Making a bootstrap see the offset charge of a circuit of four Josephson junctions on three islands

Superconducting islands 1, 2 and 3 and the ground, 0, are joined by the junctions 1–0, 1–3 (flux phase π), 2–3 and 3–0. A junction of the default area, 1, has capacitance C and Josephson energy 2, in units of e²/2C. A further capacitance C joins 2–0. H = 4(n − g)ᵀc⁻¹(n − g) + V, where c is the capacitance matrix in units of C, nⱼ = −i ∂/∂φⱼ counts Cooper pairs, with no cut-off, the offset charges are g = (0.25, 0.5, 0.75), and
  V = −2 cos φ₁ − 2 cos φ₃ + 2 cos(φ₁ − φ₃) − 2 cos(φ₂ − φ₃).
Bound the ground energy E₀.

Bounds, including those on the charging energy, ε and the shift, are rounded outwards (lower ones down, upper ones up). Gaps and percentages come from the printed numbers.

Here c = [2, 0, −1; 0, 2, −1; −1, −1, 3], so the charging energy at g = 0 is 2.5n₁² + n₁n₂ + 2n₁n₃ + 2.5n₂² + 2n₂n₃ + 2n₃². With the offsets it is 2.5n₁² + n₁n₂ + 2n₁n₃ + 2.5n₂² + 2n₂n₃ + 2n₃² − 3.25n₁ − 4.25n₂ − 4.5n₃ + 3.15625. With uⱼ = exp(iφⱼ), n − g has the same commutators as n, so squares alone can't prove more than the ground energy at g = 0. But charges are integers, which makes each of these products P nonnegative:
  n₁(n₁ − 1), n₂(n₂ − 1), n₃(n₃ − 1), (n₁ + n₂)(n₁ + n₂ − 1), (n₁ + n₃ − 1)(n₁ + n₃ − 2), (n₂ + n₃ − 1)(n₂ + n₃ − 2), (n₁ − n₃)(n₁ − n₃ + 1), (n₁ − n₂)(n₁ − n₂ + 1), (n₂ − n₃)(n₂ − n₃ + 1), (n₁ + n₂ + n₃ − 1)(n₁ + n₂ + n₃ − 2)

Subtracting
  0.2n₁(n₁ − 1) + 0.7n₂(n₂ − 1) + 0.4(n₁ + n₂ + n₃ − 1)(n₁ + n₂ + n₃ − 2)
leaves the charging energy 1.9n₁² + 0.2n₁n₂ + 1.2n₁n₃ + 1.4n₂² + 1.2n₂n₃ + 1.6n₃² − 1.85n₁ − 2.35n₂ − 3.3n₃ + 2.35625, which is at least 0.3109 for all real n. Its offset can only raise the energy, so E₀ ≥ 0.3109 + min ε, where ε is the local energy of any exp F under 1.9n₁² + 0.2n₁n₂ + 1.2n₁n₃ + 1.4n₂² + 1.2n₂n₃ + 1.6n₃² + V. Take
  F = 0.5 cos φ₁ + 0.5 cos φ₃ − 0.4 cos(φ₁ − φ₃) + 0.5 cos(φ₂ − φ₃)
  ∂₁F = −0.5 sin φ₁ + 0.4 sin(φ₁ − φ₃)
  ∂₂F = −0.5 sin(φ₂ − φ₃)
  ∂₃F = −0.5 sin φ₃ − 0.4 sin(φ₁ − φ₃) + 0.5 sin(φ₂ − φ₃)
  ε = −0.8465 − 0.85 cos φ₁ − 0.25 cos φ₂ − 0.94 cos φ₃ + 0.2375 cos 2φ₁ + 0.15 cos(φ₁ + φ₃) + 0.93 cos(φ₁ − φ₃) + 0.1 cos(φ₁ − φ₂) − 1.1 cos(φ₂ − φ₃) + 0.2 cos 2φ₃ − 0.26 cos(2φ₁ − φ₃) − 0.125 cos(φ₁ + φ₂ − φ₃) − 0.2 cos(φ₁ − 2φ₃) + 0.125 cos(φ₁ − φ₂ + φ₃) + 0.25 cos(φ₂ − 2φ₃) + 0.184 cos(2φ₁ − 2φ₃) − 0.1 cos(φ₁ + φ₂ − 2φ₃) + 0.225 cos(2φ₂ − 2φ₃)
A sum of squares proves ε ≥ −2.87, so E₀ ≥ −2.5591. On the charge states (0, 0, 1), (0, 0, 2), (0, 1, 0), (0, 1, 1), (1, 0, 0), (1, 0, 1),
  H = [0.65625, −1, −1, 0, 1, −1; −1, 2.15625, 0, −1, 0, 1; −1, 0, 1.40625, −1, 0, 0; 0, −1, −1, 0.90625, 0, 0; 1, 0, 0, 0, 2.40625, −1; −1, 1, 0, 0, −1, 1.90625],
and the vector (1, 0.52, 0.72, 0.67, −0.28, 0.07) gives E₀ ≤ −0.92.

Level L imposes ⟨O†O⟩ ≥ 0 on products of up to L of V's exponentials, or up to L − 1 and one charge, and ⟨O†PO⟩ ≥ 0 on products of up to L − 1. The duals are checked exactly. The gap is the distance to the best upper bound, relative to the shift E₀(g) − E₀(0) ≈ 0.299.

L | free moments | lower bound without P | with P | gap | seconds
1 | 38 | −2.46 | −2.40 | 2.8 | 0.04
2 | 340 | −1.9113 | −1.6517 | 0.25 | 6

A trial state with all |nⱼ| ≤ 9 gives E₀ ≤ −1.576. At g = 0, the last bound without P and a similar trial state put E₀(0) in [−1.9113, −1.8756], so the shift lies in [0.223, 0.336]. At level 2 the heaviest term with P is about 0.95 O†PO, with P = n₂(n₂ − 1) and O ≈ 1 − 0.2u₂u₃⁻¹ − 0.2u₂⁻¹u₃, rounded to tenths and without any smaller terms.

kept at level 2 (selected cases) | lower bound | part of the full gain
no P | −1.9113 | 0%
only ⟨P⟩ ≥ 0 | −1.8774 | 13.1%
only single islands' P | −1.7393 | 66.3%
only P = n₁(n₁ − 1) | −1.8314 | 30.8%
only P = n₂(n₂ − 1) | −1.8192 | 35.5%
only P = n₃(n₃ − 1) | −1.9023 | 3.5%
only P = (n₁ + n₂)(n₁ + n₂ − 1) | −1.9030 | 3.2%
only P = (n₁ + n₃ − 1)(n₁ + n₃ − 2) | −1.9113 | 0%
only P = (n₂ + n₃ − 1)(n₂ + n₃ − 2) | −1.8700 | 15.9%
only P = (n₁ + n₂ + n₃ − 1)(n₁ + n₂ + n₃ − 2) | −1.8095 | 39.2%
everything | −1.6517 | 100%

The last optimum without P has ⟨n⟩ = g, and its least ⟨P⟩ is ⟨n₁(n₁ − 1)⟩ = −0.063, which no integer charge allows.

As the first offset varies, with the products P shifted to follow it:

g₁ | E₀, from level 2 and a trial state
0 | [−1.777, −1.724]
0.2 | [−1.691, −1.621]
0.4 | [−1.56, −1.40]
0.6 | [−1.625, −1.552]
0.8 | [−1.750, −1.697]